Extinction rate of a population with infection, one-way infection and coalescence

Each site of an infinite chain is empty (0) or holds a particle (1). Strings of adjacent sites change as follows:
1 → 0 at rate 1
10 → 11 and 01 → 11 at rate 0.25 each
10 → 11 at rate 0.25
11 → 10 and 11 → 01 at rate 2 each
Bound the gap α above the empty state: the supremum of the rates at which the mean particle number decays exponentially from every finite start.

Bounds are rounded outwards (lower ones down, upper ones up). Percentages come from the printed bounds.

Let [w] count the occurrences of a pattern w, with * for any site, and let a prime denote the expected rate of change. Empty sites can be eliminated, as in [10] = [1] − [11]. Then
[1]′ = −0.25[1] − 4.75[11]
[11]′ = 0.75[1] − 6.75[11] + 0.75[1*1] − 4.75[111]
[111]′ = 0.75[11] + 0.75[1*1] − 12.5[111] + 0.5[1*11] + 0.25[11*1] − 4.75[1111]

Lower bounds. These equations need not close. It is enough to find a combination F, at least a multiple of the particle number, with F′ ≤ −γF in every finite configuration; then α ≥ γ.
- F = [1] has F′ = −0.25[1] − 4.75[11]. On the configurations 1, 11, 101, 111, 1001, 1011, 1101, 1111, −F′/F is 0.25, 2.63, 0.25, 3.42, 0.25, 1.83, 1.83, 3.81. In general −F′ − 0.25F = 4.75[11] ≥ 0, so α ≥ 0.25.
- F = 15[1] − 7[11] = 8[1] + 7[01] has F′ = −9[1] − 24[11] − 5.25[1*1] + 33.25[111]. On the configurations 1, 11, 101, 111, 1001, 1011, 1101, 1111, −F′/F is 0.60, 1.83, 0.78, 1.52, 0.60, 1.48, 1.48, 1.33. In general −F′ − 0.6F = 0.2[11] + 28[011] + 5.25[101] ≥ 0, so α ≥ 0.6.
- F = 12[1] − 9[11] + 4[111] = 7[1] + [01] + 4[010] has F′ = −9.75[1] + 6.75[11] − 3.75[1*1] − 7.25[111] + 2[1*11] + [11*1] − 19[1111]. On the configurations 1, 11, 101, 111, 1001, 1011, 1101, 1111, −F′/F is 0.81, 0.85, 0.97, 1.22, 0.81, 0.90, 0.94, 1.96. In general −F′ − 0.81F = 0.03[1] + 0.54[11] + 0.75[101] + 7.76[111] + [0101] + 2[1010] + 16[1111] ≥ 0, so α ≥ 0.81.

Upper bounds. Ending the process once its particles span more than 3 sites only speeds the decay. The shapes 1, 11, 101, 111 then have the generator G = [[−1.75,0.75,0,0], [6,−6.75,0,0.75], [2,0,−3.5,0.75], [0,6,5,−11.75]]. The vector f = (36, 42, 39, 41) has −Gf = (31.5, 36.75, 33.75, 34.75) ≤ 0.875f, so α ≤ 0.875. Widths 2, 4, 6, 9, 12 with f optimized give 0.972, 0.848, 0.8361, 0.834733, 0.834692 (the last in 4 s).

An F with F′ ≥ −γF likewise gives α ≤ γ. Linear programs over the patterns up to each length, verified in integers, give:
length | α ≥ | α ≤ | seconds
1 | 0.250 | 5.00 | 0.2
2 | 0.601 | 1.43 | 0.2
3 | 0.8259 | 0.975 | 0.2
4 | 0.8331 | 0.871 | 0.2
5 | 0.83454 | 0.845 | 0.3
6 | 0.834670 | 0.8378 | 0.4
8 | 0.834680 | 0.83498 | 6

So 0.834680 ≤ α ≤ 0.834692, a width of 0.0014% of the upper bound. Counts of single sites reach 30% of the upper bound.